A quantum dot of 21 unit cubes in four layers

Layer 1:
· · · · · ·
· · · A · ·
· · · · · ·
· · B · · ·

Layer 2:
· · · · · ·
· C D E · ·
F G H I J K
· L M N · ·

Layer 3:
· · O · · ·
· P Q R · ·
· · · S · ·
· · · · · ·

Layer 4:
· · · · · ·
· T U · · ·
· · · · · ·
· · · · · ·

Layers are stacked along z, with x to the right and y up the page. Bound the lowest eigenvalue λ of the continuum −∇² in the union of A to U, with ψ = 0 on its surface. How much does λ rise when one cube is removed?

Bounds, including those on each rise, are rounded outwards (lower ones down, upper ones up). Gaps and rises come from the printed bounds.

Enlarging the dot lowers λ, so the enclosing 6×4×4 box gives λ ≥ π²(1/36 + 1/16 + 1/16) ≥ 1.507. The ball of the same volume 21, with a radius just under 1.7115, lies lower too (Faber–Krahn), so λ ≥ π²/1.7115² ≥ 3.369. Along a wall-to-wall chord of length ℓ, the kinetic energy is at least π²/ℓ² per unit probability. Summed over the axis-parallel chords through a point, 1/ℓ² is 1/9 + 1/9 + 1/9 = 1/3 in C, D and E; 1/36 + 1/9 + 1/4 = 7/18 in I; 1/9 + 1/9 + 1/4 = 17/36 in M, Q and R; 1/36 + 1/9 + 1 = 41/36 in G and H; 1/9 + 1/9 + 1 = 11/9 in L, N and P; 1/9 + 1/4 + 1 = 49/36 in T and U; and no less in A, B, F, J, K, O and S. So λ ≥ π²/3 ≥ 3.289.

A plane section, which costs at least its own lowest level (certified separately), can replace two of the chords. Each cube then pays for its section and for the chord normal to it.

normal | sections and their lower bounds | a cheapest cube | λ ≥
x | AEINRS 4.47; BDHMOQU 7.65; CGLPT 9.18; F, J, K 19.73 | I: 4.47 + π²/36 | 4.74
y | ACDEPQRTU 2.68; FGHIJKS 7.97; BLMN 8.10; O 19.73 | C: 2.68 + π²/9 | 3.77
z | CDEFGHIJKLMN 2.03; OPQRS 7.68; TU 12.33; A, B 19.73 | C: 2.03 + π²/9 | 3.12

The inscribed 3×3×1 box CDEGHILMN gives λ ≤ 11π²/9 ≤ 12.07. A better trial state mixes the normalized ground states of four boxes, each extended by zero: u₁ on CDEGHILMN (3×3×1, level 12.07), u₂ on CDEPQR (3×1×2, level 13.44), u₃ on EIRS (1×2×2, level 14.81) and u₄ on BM (1×1×2, level 22.21). Where they overlap, (∫uᵢuⱼ, ∫∇uᵢ·∇uⱼ) is (0.214, 1.01) for u₁u₂; (0.174, 0.812) for u₁u₃; (0.153, 0.718) for u₁u₄; (0.214, 1.30) for u₂u₃. These are rounded to the safe side, and ψ = 10u₁ + 6u₂ + 4u₃ + u₄ has ∫ψ² ≥ 205.932 and ∫|∇ψ|² ≤ 2212.93, so λ ≤ 10.75.

Hersch's method gives each shared face its own number p, and adds p∫ψ² over that face to the energy on one side and −p∫ψ² on the other, which changes nothing in total. Each cube then separates into intervals with these Robin coefficients at their ends (∞ at walls), and λ is at least the lowest cube's level. The table gives each interval's two coefficients and its ground state, with rounded constants and coordinates measured within the cube, and adds up the exact levels, each rounded down.

cube | x ends: ground state | y | z | level ≥
A | (∞, ∞): sin(πx) | (∞, ∞): sin(πy) | (∞, −3.4): sinh(3.39z) | 9.86 + 9.86 − 11.51 = 8.21
B | (∞, ∞): sin(πx) | (∞, ∞): sin(πy) | (∞, −3.4): sinh(3.39z) | 9.86 + 9.86 − 11.51 = 8.21
C | (∞, −1.1): sinh(0.553x) | (1.2, ∞): sin(2.09(1−y)) | (∞, 0.8): sin(1.96z) | −0.31 + 4.37 + 3.83 = 7.89
D | (1.1, −0.3): sin(0.608x + 0.50) | (1.2, ∞): sin(2.09(1−y)) | (∞, 0.4): sin(1.79z) | 0.36 + 4.37 + 3.20 = 7.93
E | (0.3, ∞): sin(1.74(1−x)) | (0.3, ∞): sin(1.74(1−y)) | (3.4, 0.3): sin(1.39z + 0.39) | 3.03 + 3.03 + 1.94 = 8.00
F | (∞, −3.4): sinh(3.39x) | (∞, ∞): sin(πy) | (∞, ∞): sin(πz) | −11.51 + 9.86 + 9.86 = 8.21
G | (3.4, −0.9): sinh(0.555x + 0.16) | (1, −1.2): cosh(1.22y + 1.2) | (∞, ∞): sin(πz) | −0.31 − 1.50 + 9.86 = 8.05
H | (0.9, −0.6): sinh(0.467x + 0.58) | (0.7, −1.2): cosh(1.26y + 0.63) | (∞, ∞): sin(πz) | −0.22 − 1.58 + 9.86 = 8.06
I | (0.6, 3.4): sin(1.52(1−x) + 0.42) | (2.2, −0.3): sin(0.862y + 0.37) | (∞, 1.6): sin(2.20z) | 2.32 + 0.74 + 4.83 = 7.89
J | (−3.4, 3.4): exp(−3.4x) | (∞, ∞): sin(πy) | (∞, ∞): sin(πz) | −11.56 + 9.86 + 9.86 = 8.16
K | (−3.4, ∞): sinh(3.39(1−x)) | (∞, ∞): sin(πy) | (∞, ∞): sin(πz) | −11.51 + 9.86 + 9.86 = 8.21
L | (∞, −1.5): sinh(1.29x) | (∞, −1): y | (∞, ∞): sin(πz) | −1.66 + 9.86 = 8.20
M | (1.5, −0.1): sin(0.914x + 0.55) | (∞, −0.7): sin(0.921y) | (3.4, ∞): sin(2.51(1−z)) | 0.83 + 0.84 + 6.28 = 7.95
N | (0.1, ∞): sin(1.63(1−x)) | (∞, −2.2): sinh(2.14y) | (∞, ∞): sin(πz) | 2.66 − 4.58 + 9.86 = 7.94
O | (∞, ∞): sin(πx) | (−3.4, ∞): sinh(3.39(1−y)) | (∞, ∞): sin(πz) | 9.86 − 11.51 + 9.86 = 8.21
P | (∞, −1.4): sinh(1.14x) | (∞, ∞): sin(πy) | (−0.8, 1.2): sinh(0.704(1−z) + 0.67) | −1.31 + 9.86 − 0.50 = 8.05
Q | (1.4, 0.1): cos(1.03x − 0.94) | (∞, 3.4): sin(2.51y) | (−0.4, 2.5): sin(0.797(1−z) + 0.31) | 1.06 + 6.28 + 0.63 = 7.97
R | (−0.1, ∞): sin(1.50(1−x)) | (0.9, ∞): sin(1.99(1−y)) | (−0.3, ∞): sin(1.35(1−z)) | 2.26 + 3.97 + 1.82 = 8.05
S | (∞, ∞): sin(πx) | (∞, −0.9): sin(0.542y) | (−1.6, ∞): sinh(1.43(1−z)) | 9.86 + 0.29 − 2.04 = 8.11
T | (∞, −1.4): sinh(1.14x) | (∞, ∞): sin(πy) | (−1.2, ∞): sinh(0.790(1−z)) | −1.31 + 9.86 − 0.63 = 7.92
U | (1.4, ∞): sin(2.15(1−x)) | (∞, ∞): sin(πy) | (−2.5, ∞): sinh(2.46(1−z)) | 4.61 + 9.86 − 6.08 = 8.39

Hence λ ≥ 7.89, set by C and I, which beats the planes' 4.74. Subdividing tightens this. Each row below uses the optimal p on its grid for the lower bound, and Rayleigh–Ritz with piecewise triquadratic functions for the upper one. Graded parts grow as 1:3:5 from both ends.

parts per side | numbers p | functions | lower | upper | gap/upper | time
1 | 28 | 57 | 8.00 | 9.58 | 16% | 20 ms
2 equal | 364 | 843 | 8.40 | 9.34 | 10% | 70 ms
4 equal | 3472 | 8631 | 8.78 | 9.24 | 5.0% | 0.8 s
4 graded | 3472 | 8631 | 8.90 | 9.21 | 3.4% | 0.8 s
6 graded | 12348 | 31427 | 9.03 | 9.19 | 1.7% | 9.0 s

Removing a cube can only raise λ. The same method encloses the new level, here for seven of the cubes, favouring the well-occupied ones, beside the (uncertified) probability that each held before. Rises are measured from [9.03, 9.19].

removed | probability | lower | upper | rise
C | 3.4% | 9.27 | 9.60 | 0.87% to 6.4%
D | 20% | 11.18 | 11.53 | 21% to 28%
E, which cuts off A | 19% | 10.64 | 10.94 | 15% to 22%
G, which cuts off F | 1.7% | 9.13 | 9.46 | at most 4.8%
I, which cuts off JK | 16% | 10.19 | 10.50 | 10% to 17%
Q, which cuts off O | 12% | 10.14 | 10.41 | 10% to 16%
R | 9.0% | 10.17 | 10.46 | 10% to 16%